Classical Heisenberg spins on the square-kagome lattice, with J₁, J₂ and J₄

The infinite square-kagome lattice has sites (−1,−1), (1,−1), (−1,1), (1,1) of type A and (3,0), (0,3) of type B, repeated with periods (6,0) and (0,6), with metric R² = x² + y². Each site has a classical unit vector S in three dimensions, and H = Σ J Sᵢ·Sⱼ, counting each pair once, with couplings labelled by symmetry class.

class | R² | example | pairs per site
1 | 4 | (−1,1) to (1,1), A–A | 2/3
2 | 5 | (1,1) to (3,0), A–B | 4/3
4 | 16 | (1,1) to (5,1), A–A | 2/3

Bound the ground-state energy per site, E₀, for (J₁, J₂, J₄) = (−2, 1, 1), (12, 10, 3), (4, 2, −3) and (10, 5, 2).

Decimal bounds are rounded outwards (lower ones down, upper ones up). Gaps come from the printed bounds.

The Luttinger–Tisza method relaxes |S| = 1 on every site to ⟨|S|²⟩ = 1 on average. The energy is then a quadratic form in Fourier modes, so E₀ ≥ min λ(k), where λ is the lowest eigenvalue of Λ = ½ Σ J e^(ik·r), summed over the separations r from one sublattice to another. Here k·r = ux + vy, and the sublattices are those of (1,1), (1,−1), (−1,1), (−1,−1), (0,3) and (3,0). The nonzero upper entries are
Λ₁₂ = Λ₃₄ = (1/2)J₁ e^(−2iv) + (1/2)J₄ e^(4iv)
Λ₁₃ = Λ₂₄ = (1/2)J₁ e^(−2iu) + (1/2)J₄ e^(4iu)
Λ₁₅ = (1/2)J₂ e^(i(−u+2v))
Λ₁₆ = (1/2)J₂ e^(i(2u−v))
Λ₂₅ = (1/2)J₂ e^(i(−u−2v))
Λ₂₆ = (1/2)J₂ e^(i(2u+v))
Λ₃₅ = (1/2)J₂ e^(i(u+2v))
Λ₃₆ = (1/2)J₂ e^(i(−2u−v))
Λ₄₅ = (1/2)J₂ e^(i(u−2v))
Λ₄₆ = (1/2)J₂ e^(i(−2u+v))

Symmetric points of the zone, with some exact eigenvalues, are:
k₁ = (0°, 0°): −J₁ − J₄, 0 (×3), and two more
k₂ = (30°, 0°): −J₄, −J₁, and four more
k₃ = (30°, 30°): −J₂ (×2), J₁ − J₄, J₄ − J₁, J₂ (×2)

For (−2, 1, 1), in terms of each class's mean C = ⟨Sᵢ·Sⱼ⟩, the energy per site is E = −(4/3)C₁ + (4/3)C₂ + (2/3)C₄ ≥ −10/3. A squared sum of the spins a, b, c, … of a cluster is never negative, and averaging it over the cluster's symmetry images constrains these means. Brackets give the classes of its pairs. Elaborate squares can do better than simple ones, but are listed only where they match the best bound from λ.
On the triangle a (3,0), b (1,1), c (5,1) [ab, ac in class 2; bc in 4], L₁ = ⟨|a + b + c|²⟩ = 3 + 4C₂ + 2C₄ ≥ 0. So E + 7/3 = (1/3)L₁ + (4/3)(1 − C₁) ≥ 0.
In floating point, λ = −2, −2.4142, −3 at the symmetric points. The least found is −3, at k₃. That is weaker than the bound so far. The eigenvector at (30°, 30°) would need |S|² = (3/2, 3/2, 3/2, 3/2, 0, 0) on the sublattices.
Lyons and Kaplan fix ⟨|S|²⟩ on each type of site, so a shift of Λ’s diagonal that sums to zero costs unit spins nothing. Adding 2/3 on A and −4/3 on B lifts the least λ to −7/3, at every k sampled.
Coplanar spins at azimuth k·r + φ on the site at r (one φ for each sublattice), with k = (20°, −20°), φ = (0°, −40°, 40°, 0°, 180°, 180°), all at polar angle 90° (as whenever none is given), have C = (1, −1/2, −1/2) and E = −7/3. So E₀ = −7/3. Relative to the size of the upper bound, the gaps were 43% (bonds) and 0 (squares).

For (12, 10, 3), E = 8C₁ + (40/3)C₂ + 2C₄ ≥ −70/3.
On the 6-site cluster a (0,−3), b (−3,0), c (3,0), d (−1,1), e (1,1), f (0,3) [de in 1; bd, ce, df, ef in 2; ad, ae, be, cd in a further class 5, with R² = 17; ab, ac, bf, cf in a further class 6, with R² = 18; af, bc in a further class 10′, with R² = 36], ⟨|b + c + 3d + 3e + f − a|²⟩ = 22 + 18C₁ + 24C₂, so L₂ = 11 + 9C₁ + 12C₂ ≥ 0.
On the rectangle a (1,−1), b (5,−1), c (1,1), d (5,1) [ac, bd in 1; ab, cd in 4; ad, bc in a further class 7, with R² = 20], ⟨|c + d − a − b|²⟩ = 4 − 4C₁ + 4C₄ − 4C₇, so 1 − C₁ + C₄ − C₇ ≥ 0. On a (1,−1), b (5,−1), c (3,0), d (1,1), e (5,1) [ad, be in 1; ac, bc, cd, ce in 2; ab, de in 4; ae, bd in 7], ⟨|2a + 2b + 2c + d + e|²⟩ = 14 + 8C₁ + 24C₂ + 10C₄ + 8C₇, so 7 + 4C₁ + 12C₂ + 5C₄ + 4C₇ ≥ 0. Adding these two with weights 4 and 1 cancels C₇ and leaves L₃ = 11 + 12C₂ + 9C₄ ≥ 0. So E + 110/9 = (8/9)L₂ + (2/9)L₃ ≥ 0.
Here λ = −15, −12, −10 at the symmetric points. The least found is −15, at k₁. That is weaker than the bound so far. The eigenvector at (0°, 0°) would need |S|² = (3/2, 3/2, 3/2, 3/2, 0, 0) on the sublattices.
Adding 25/9 on A and −50/9 on B lifts the least λ to −110/9, at k₁ and k₃.
Coplanar spins with k = (0°, 0°), φ = (0°, −141.1°, −141.1°, 0°, 109.5°, 109.5°) have C = (−0.778243, −0.332984, −0.778243) and E ≤ −12.2222. So −110/9 ≤ E₀ ≤ −12.2222. The gaps were 91% (bonds) and 0.00018% (squares, at the level of rounding).

For (4, 2, −3), E = (8/3)C₁ + (8/3)C₂ − 2C₄ ≥ −22/3.
On (1,−1), (3,0), (1,1) [ac in 1; ab, bc in 2], L₄ = ⟨|2a + b + 2c|²⟩ = 9 + 8C₁ + 8C₂ ≥ 0. So E + 5 = (1/3)L₄ + 2(1 − C₄) ≥ 0.
Here λ = −2.3723, −4, −7 at the symmetric points. The least found is −7, at k₃. That is weaker than the bound so far. The eigenvector at (30°, 30°) would need |S|² = (3/2, 3/2, 3/2, 3/2, 0, 0) on the sublattices.
Adding 2 on A and −4 on B lifts the least λ to −5, at every k sampled.
Coplanar spins with k = (25.2°, 25.2°), φ = (0°, −100.7°, −100.7°, 158.6°, 79.3°, 79.3°) have C = (−0.87546, −0.24953, 1.00000) and E ≤ −4.9999. So −5 ≤ E₀ ≤ −4.9999. The gaps were 47% (bonds) and 0.0020% (squares, at the level of rounding).

For (10, 5, 2), E = (20/3)C₁ + (20/3)C₂ + (4/3)C₄ ≥ −44/3. Better, E + 53/6 = (5/6)L₄ + (4/3)(1 + C₄) ≥ 0.
Here λ = −12, −10, −8 at the symmetric points. The least found is −12, at k₁. That is weaker than the bound so far. The eigenvector at (0°, 0°) would need |S|² = (3/2, 3/2, 3/2, 3/2, 0, 0) on the sublattices.
Adding 43/13 on A and −86/13 on B lifts the least λ to −8.6982, at k₁. A grid of N steps along each reciprocal period misses at most B(2π/N)²/8, where B sums bounds on Λ's second derivatives in those phases. With B = 97/36, the grid N = 8192 (refined only where needed, in interval arithmetic) has the least λ = −8.6982, and so proves E₀ ≥ −8.6983, in 0.6 s.
Coplanar spins with k = (0°, 0°), φ = (0°, 156°, 156°, 0°, −102°, −102°) have C = (−0.91355, −0.20791, −0.91355) and E ≤ −8.6944. So −8.6983 ≤ E₀ ≤ −8.6944. The gaps were 69% (bonds), 1.6% (squares) and 0.045% (Lyons–Kaplan).